A one-dimensional cluster A₂BC with contact forces

The real line holds two bosons A of mass 3, one particle B of mass 9 and one particle C of mass 1. H = Σpᵢ²/2mᵢ + Σgᵢⱼδ(xᵢ − xⱼ) over six pairs (ħ = 1), where g(AA) = 1, g(AB) = −2, g(AC) = −2 and g(BC) = 0. Is A₂BC stable, and where is the bottom E of its spectrum?

Decimal bounds, including those on the margin of stability, are rounded outwards (lower ones down, upper ones up). Percentages come from the printed bounds.

A pair of reduced mass μ has the cusp exp(−κ|x|), with κ = −μg: κ(AA) = −1 × 3/2 = −3/2, κ(AB) = 2 × 9/4 = 9/2, κ(AC) = 2 × 3/4 = 3/2 and κ(BC) = 0 × 9/10 = 0. So AB is bound at −½ × 9/2 × 2 = −9/2 and AC is bound at −½ × 3/2 × 2 = −3/2.

Hall–Post: the internal kinetic energy is the sum of the pairs' relative ones with weights (mᵢ + mⱼ)/16, and each weight divides that pair's energy. Dropping the AA repulsion leaves E ≥ −2 × (9/2)/(3/4) − 2 × (3/2)/(1/4) = −24.

Barta: E is at least the least Hψ/ψ of any positive ψ. The product ψ of the six cusps cancels every δ, and decays in each gap at the rate a = Σκ of the pairs spanning it. With vᵢ = −∂ᵢ ln ψ/mᵢ, the six orderings up to reflection have
ordering | a | v | Hψ/ψ = −Σ½mv² | probability
AABC | 9/2, 12, 3 | −3/2, −5/2, 1, 3 | −27/8 − 75/8 − 9/2 − 9/2 = −87/4 | 1/8
AACB | 9/2, 12, 9 | −3/2, −5/2, 3, 1 | −27/8 − 75/8 − 9/2 − 9/2 = −87/4 | 1/24
ABAC | 9/2, 9/2, 3 | −3/2, 0, 1/2, 3 | −27/8 − 3/8 − 9/2 = −33/4 | 1/3
ABCA | 9/2, 9/2, 9/2 | −3/2, 0, 0, 3/2 | −27/8 − 27/8 = −27/4 | 2/9
ACAB | 9/2, 9/2, 9 | −3/2, 0, −3/2, 1 | −27/8 − 27/8 − 9/2 = −45/4 | 1/9
BAAC | 9, 9/2, 3 | −1, 3/2, 1/2, 3 | −9/2 − 27/8 − 3/8 − 9/2 = −51/4 | 1/6
The least value, in AABC and AACB, proves E ≥ −87/4 = −21.7500. The probabilities go as 1/Πa, and averaging gives E ≤ −45/4 = −11.2500.

The v need not be a gradient. Squaring ∂ᵢ + mᵢvᵢ proves E ≥ −max Σ½mv² whenever the separation speeds of two neighbours, before and after their exchange, add up to at least −2g: −2 for AA, 4 for AB, 4 for AC and 0 for BC. The optimum rounds to this, with v reversed and negated in mirror images.
ordering | v | Σ½mv²
AABC | −0.97, −1.97, 0.73, 2.24 | 12.13955
AACB | −0.96, −1.96, 2.24, 0.73 | 12.05165
ABAC | −1.81, −0.14, 1.16, 3.18 | 12.07695
ABCA | −2.02, 0.01, 0.01, 1.99 | 12.06125
ACAB | −1.96, −0.73, −0.93, 1.04 | 12.1934
BAAC | −0.94, 1.39, 0.39, 3.16 | 12.0953
In ABAC, for instance, AB has 1.67 + 2.33 = 4 with BAAC, BA has 1.3 + 2.7 = 4 with AABC and AC has 2.02 + 1.98 = 4 with ABCA. Hence E ≥ −12.1934.

For an upper bound, let the rate in a gap depend freely on the two groups that it separates: a = 5.1 for A–ABC, 8.8 for B–A₂C, 3 for C–A₂B, 10.9 for A₂–BC and 5.4 for AB–AC.
ordering | probability, rounded to sum to 1 | v | Σ½mv² | contacts Σga
AABC | 0.1561 | −1.7, −29/15, 79/90, 3 | 17.91 | 5.1 − 21.8 = −16.7
AACB | 0.0532 | −1.7, −29/15, 2.1, 44/45 | 16.45 | 5.1 − 21.8 = −16.7
ABAC | 0.3152 | −1.7, −1/30, 0.8, 3 | 9.800 | −10.2 − 10.8 − 6 = −27
ABCA | 0.1854 | −1.7, −1/30, 0.3, 1.7 | 8.720 | −10.2 − 10.2 = −20.4
ACAB | 0.1074 | −1.7, −0.3, −17/15, 44/45 | 10.61 | −10.2 − 10.8 − 17.6 = −38.6
BAAC | 0.1827 | −44/45, 17/15, 0.8, 3 | 11.69 | −17.6 + 5.4 − 6 = −18.2
The unrounded entries give E ≤ −11.6073, and sums of 3, 8 and 24 such functions, with identical particles told apart and then symmetrized, give −11.6334, −11.7499 and −11.7819 (1.4 s).

Against E ≤ −11.7819, relative gaps are 104% for Hall–Post, 85% for Barta and 2.7% for the unrounded v, whose bound is −12.1009 (20 ms). Dropping the AA repulsion lowers that to −14.225. Uncertified, the optimum's multipliers (and the trial state) give probability 0.283 (0.311) to ABAC, 0.215 (0.180) to AABC and 0.181 (0.173) to BAAC, the trial state's three likeliest orderings, while ⟨δ⟩ is 1.62 (1.94) for AA, 4.34 (4.32) for AB, 2.12 (2.07) for AC and 1.86 (1.90) for BC.

The same bound on the fragments gives thresholds of at least −7.4294 for C + A₂B, at least −6.2389 for A + ABC, −6 for AB + AC, at least −3.2750 for B + A₂C and 0 for A₂ + BC. So A₂BC is stable, by at least 4.3525, or about 37% of |E|.